Quantum Max Cut on an open chain of 8

On 8 qubits, hᵢⱼ = (1 − SWAPᵢⱼ)/2 projects on a singlet. Bound the top eigenvalue λ of Σ hᵢⱼ over the 7 edges 1–2, 2–3, 3–4, 4–5, 5–6, 6–7, 7–8.

Bounds are rounded outwards (lower ones down, upper ones up). Percentages come from the printed bounds, and the share of λ that the matching achieves is rounded down.

Any state's score bounds λ from below. A maximum cut, {1,3,5,7} | {2,4,6,8}, takes every edge, and scores 7/2 as a product state. Singlets on the matching 1–2, 3–4, 5–6, 7–8 leave 1/4 on the other edges, and score 4 + 3/4 = 4.75.

From above, a star of d edges has Σh ≤ (d+1)/2, so the positive parts of 2⟨h⟩ − 1 form a fractional matching. Its dual, yᵢ + yⱼ ≥ 1 with y = 1 on {1,3,5,7} (0 elsewhere), gives λ ≤ (7 + 4)/2 = 5.5.

Squares of Hermitian operators are nonnegative, and expand by h² = h and {hᵢⱼ, hᵢₖ} = (hᵢⱼ + hᵢₖ − hⱼₖ)/2. Images are under (1 8)(2 7)(3 6)(4 5).
  (4 − 3h₁₂ − 2h₂₃)² = 16 − 12h₁₂ − 9h₂₃ − 3h₁₃, weight 3, 2 images
  (4 − 2h₂₃ − 3h₃₄)² = 16 − 9h₂₃ − 12h₃₄ − 3h₂₄, weight 1, 2 images
  (4 − 3h₃₄ − 2h₄₅)² = 16 − 12h₃₄ − 9h₄₅ − 3h₃₅, weight 2, 2 images
The weighted sum is ≥ 0, with constant 2×3×16 + 2×16 + 2×2×16 = 192. Dropping non-edges, each coefficient of −h should reach 36:
  1–2, 7–8: 3×12 = 36
  2–3, 6–7: 3×9 + 9 = 36
  3–4, 5–6: 12 + 2×12 = 36
  4–5: 2×2×9 = 36
So λ ≤ 192/36 < 5.3334.

Diagonalization certifies 5.12493 ≤ λ ≤ 5.12494. Measured from the lower end, the stars are 7.3% off and these squares 4.1%. At level k of a hierarchy, a semidefinite program finds the best sum of squares of degree-k polynomials in Paulis or swaps:
  Pauli level 1 (16 moments): λ ≤ 7.0001, 37% off
  swap level 1 (130 moments): λ ≤ 5.1366, 0.23% off
  Pauli level 2 (130 moments): λ ≤ 5.12498, <0.001% off
  swap level 1 plus products of two edges (197 moments): λ ≤ 5.12494, <0.001% off

Uncertified ⟨h⟩ at swap level 1 (in brackets, the top eigenstate), for one edge of each symmetry class: 0.90 (0.91) on 1–2, 0.55 (0.53) on 2–3, 0.84 (0.84) on 3–4, 0.57 (0.56) on 4–5.

Total spin 4 scores 0. For each lower total spin S, the top eigenvalue, and its bound from swap level 1 with ⟨hS²⟩ = S(S+1)⟨h⟩ imposed:
  S = 3, irrep [7,1], dimension 8 − 1 = 7: x/2 ≈ 1.924, where x⁴ − 8x³ + 20x² − 16x + 2 = 0; bound 1.948
  S = 2, irrep [6,2], dimension 28 − 8 = 20: 3.582; bound 3.719
  S = 1, irrep [5,3], dimension 56 − 28 = 28: 4.732; bound 4.827
  S = 0, irrep [4,4], dimension 70 − 56 = 14: 5.125; bound 5.131
Only S = 0 has a bound reaching λ.

By the printed squares alone, the matching achieves 4.75/5.3334 ≥ 89.0% of λ.